Sobolev-type inequalities for a quartic potential on the line

(a) A particle on the line has H = −d²/dx² + V with V = x⁴/4 + x² + 4|x| (ħ²/2m = 1). E₀ is its lowest energy. Bound E₀ from below by integrals over the classically allowed region.
(b) E₀ is its lowest energy among odd states. The rest is as in (a).

Bounds are rounded outwards (lower ones down, upper ones up), and integrals are rounded up. Gaps and percentages come from the rounded numbers as printed.

(a) The ground state has no node, so work among even states. By symmetry all formulas are written for x > 0.

On the line, a well −v binds with energy at most κ², where κ^(2p − 1) = Cₚ∫vᵖ, C₁ = 1/2, C₂ = 3/16 and C₃ = 5/36 (Keller's sharp form of Sobolev's inequality). V increases, so with μ = V(R) it is at least μ − v, where v = μ − V on |x| < R and 0 elsewhere.

With x = Rs, μ − V = a(1 − s⁴) + b(1 − s²) + k(1 − s), where a = R⁴/4, b = R² and k = 4R. With Iₚ = ∫vᵖ over (0, R), E₀ ≥ μ − (2CₚIₚ)^(2/(2p − 1)).

I₁ = R(4a/5 + 2b/3 + k/2) = R⁵/5 + 2R³/3 + 2R². At R = 0.5, with each term rounded up, that is at most 0.0063 + 0.0834 + 0.5 = 0.5897, so E₀ ≥ (1/4)·0.5⁴ + 0.5² + 4·0.5 − (0.5897)² > 1.917.

I₂ = R(32a²/45 + 128ab/105 + 14ak/15 + 8b²/15 + 5bk/6 + k²/3) = 2R⁹/45 + 32R⁷/105 + 14R⁶/15 + 8R⁵/15 + 10R⁴/3 + 16R³/3. At R = 1.1, with each term rounded up, that is at most 0.11 + 0.6 + 1.66 + 0.86 + 4.89 + 7.1 = 15.22, so E₀ ≥ (1/4)·1.1⁴ + 1.1² + 4·1.1 − ((3/8)·15.22)^(2/3) > 2.782.

I₃ = R(128a³/195 + 1984a²b/1155 + 4a²k/3 + 32ab²/21 + 337abk/140 + 34ak²/35 + 16b³/35 + 11b²k/10 + 9bk²/10 + k³/4) = 2R¹³/195 + 124R¹¹/1155 + R¹⁰/3 + 8R⁹/21 + 337R⁸/140 + 152R⁷/35 + 22R⁶/5 + 72R⁵/5 + 16R⁴. At R = 1.4, with each term rounded up, that is at most 0.9 + 4.4 + 9.7 + 7.9 + 35.6 + 45.8 + 33.2 + 77.5 + 61.5 = 276.5, so E₀ ≥ (1/4)·1.4⁴ + 1.4² + 4·1.4 − ((5/18)·276.5)^(2/5) > 2.842.

Upper bound. The mean energy of any trial state is at least E₀. The state ψ = e^(−a²x²/2) has ⟨xⁿ⁺²⟩/⟨xⁿ⟩ = (n + 1)/(2a²) and ⟨x⟩ = 1/(√π·a), and kinetic energy a²/2. So ⟨H⟩ = a²/2 + 3/(16a⁴) + 1/(2a²) + 4/(√π·a), which has a minimum near a = 1.47, and a = 3/2 gives E₀ ≤ 9/8 + 1/27 + 2/9 + 8/(3√π) < 2.889.

So 2.842 ≤ E₀ ≤ 2.889, a gap of 1.6% of the zero-point energy. Numerically (uncertified) E₀ ≈ 2.8815. On the same scale the lower bounds 1.917, 2.782 and 2.842 miss it by 33%, 3.5% and 1.4%, and the upper by 0.26%.

(b) Writing ψ = xf(|x|) makes f a radial function in 3 dimensions, with ∇²f = f″ + 2f′/x and weight x². Below, x stands for |x|.

In the variable ln x, H ≥ μ says that the well x²(μ − V) binds with κ ≤ 1/2. V increases, so for μ = V(R) it is enough that Cₚ∫x^(2p − 1)(μ − V)ᵖ dx over (0, R) is at most (1/2)^(2p − 1).

With x = Rs, μ − V = a(1 − s⁴) + b(1 − s²) + k(1 − s), where a = R⁴/4, b = R² and k = 4R. Let Iₚ = ∫x^(2p − 1)(μ − V)ᵖ over (0, R).

I₁ = R²(a/3 + b/4 + k/6) = R⁶/12 + R⁴/4 + 2R³/3. At R = 0.99, with each term rounded up, that is at most 0.0785 + 0.2402 + 0.6469 = 0.9656, within the allowed 1, so E₀ ≥ (1/4)·0.99⁴ + 0.99² + 4·0.99 > 5.1802.

I₂ = R⁴(a²/12 + 7ab/60 + 13ak/180 + b²/24 + 11bk/210 + k²/60) = R¹²/192 + 7R¹⁰/240 + 13R⁹/180 + R⁸/24 + 22R⁷/105 + 4R⁶/15. At R = 1, with each term rounded up, that is at most 0.0053 + 0.0292 + 0.0723 + 0.0417 + 0.2096 + 0.2667 = 0.6248, within the allowed 2/3, so E₀ ≥ 1/4 + 1 + 4 = 21/4 = 5.25.

I₃ = R⁶(8a³/315 + 29a²b/560 + 12a²k/385 + ab²/28 + 2609abk/60060 + 41ak²/3080 + b³/120 + 71b²k/4620 + bk²/105 + k³/504) = R¹⁸/2520 + 29R¹⁶/8960 + 3R¹⁵/385 + R¹⁴/112 + 2609R¹³/60060 + 569R¹²/9240 + 71R¹¹/1155 + 16R¹⁰/105 + 8R⁹/63. At R = 0.9, with each term rounded up, that is at most 0.0001 + 0.0006 + 0.0017 + 0.0021 + 0.0111 + 0.0174 + 0.0193 + 0.0532 + 0.0492 = 0.1547, within the allowed 9/40, so E₀ ≥ (1/4)·0.9⁴ + 0.9² + 4·0.9 > 4.5740.

Upper bound. The state f = e^(−a²x²/2) has ⟨xⁿ⁺²⟩/⟨xⁿ⟩ = (n + 3)/(2a²) and ⟨x⟩ = 2/(√π·a), and kinetic energy 3a²/2. So ⟨H⟩ = 3a²/2 + 15/(16a⁴) + 3/(2a²) + 8/(√π·a), which has a minimum near a = 1.39, and a = 7/5 gives E₀ ≤ 147/50 + 9375/38416 + 75/98 + 40/(7√π) < 7.1733.

So 5.2500 ≤ E₀ ≤ 7.1733, a gap of 27% of the height above the bottom of the well. Numerically (uncertified) E₀ ≈ 7.17075. On the same scale the lower bounds 5.1802, 5.2500 and 4.5740 miss it by 28%, 27% and 36%, and the upper by 0.036%.